Casimir inequalities for the spin-½ Heisenberg zigzag ladder with unequal legs

Each cell n ∈ ℤ has spins aₙ and bₙ of length ½ (ħ = 1), and

H = Σₙ [4 (aₙ·bₙ + bₙ·aₙ₊₁) + 3 aₙ·aₙ₊₁ + bₙ·bₙ₊₁].

Bound the ground-state energy per cell, e, in exact rationals by adding angular momenta.

Averaged over n, let x = ⟨aₙ·bₙ + bₙ·aₙ₊₁⟩/2, y = ⟨aₙ·aₙ₊₁⟩ and z = ⟨bₙ·bₙ₊₁⟩, so that e = 8x + 3y + z. A block here is two groups of spins, with one coupling inside each and one between them. The pairs in a group of total length A add up to [A(A + 1) − Σs(s + 1)]/2, and groups of lengths A ≥ B have a scalar product in [−B(A + 1), AB]. A block's lowest level, averaged over its images under the lattice's symmetries, is a linear inequality on the means, and a linear program combines these.

Single bonds give x ≥ −3/4, y ≥ −3/4 and z ≥ −3/4, so e ≥ −6 − 9/4 − 3/4 = −9.

Blocks of three spins:
- (a₁ + b₁ + a₂)² ≥ 3/4 (spin ½ or more) puts its three pairs' sum at or above (3/4 − 3×3/4)/2, so 2x + y ≥ −3/4 (the last optimum had −9/4).
- (b₁ + a₂ + b₂)² ≥ 3/4 (spin ½ or more) puts its three pairs' sum at or above (3/4 − 3×3/4)/2, so 2x + z ≥ −3/4 (was −9/4).
Then e = 3(2x + y) + (2x + z) ≥ −9/4 − 3/4 = −3. An optimal point is x = −1/8, y = −1/2, z = −1/2.

From above, take products of blocks in which two groups at full length are coupled to their least total spin. The projection theorem gives the moments, and a bond between blocks has their product. Periods of 1, 2, 3 and 4 cells were searched.
- Single spins, repeated every cell: point a₁ up and b₁ down. Then x = −1/4, y = 1/4 and z = 1/4, so e ≤ −1.
- Pairs, repeated every cell: couple a₁ with b₁ to a singlet, so that ⟨a₁·b₁⟩ = −3/4. Then x = (−3/4 + 0)/2 = −3/8, y = 0 and z = 0, so e ≤ −3.

The bounds meet: e = −3 exactly, and the last trial state is a ground state. Every ground state has 2x + y = −3/4 and 2x + z = −3/4.

With coupling J on the z bonds, e = 8x + 3y + Jz. Other blocks then matter too:
- b₁·(a₁ + a₂) ≥ −½×(1 + 1), so x ≥ −1/2.
- b₂·(b₁ + b₃) ≥ −½×(1 + 1), so z ≥ −1/2.

J | optimal x, y, z | e ≥
0 to 1 | −1/2, 1/4, 1/4 | −13/4 + (1/4)J
1 to 16 | −1/8, −1/2, −1/2 | −5/2 − (1/2)J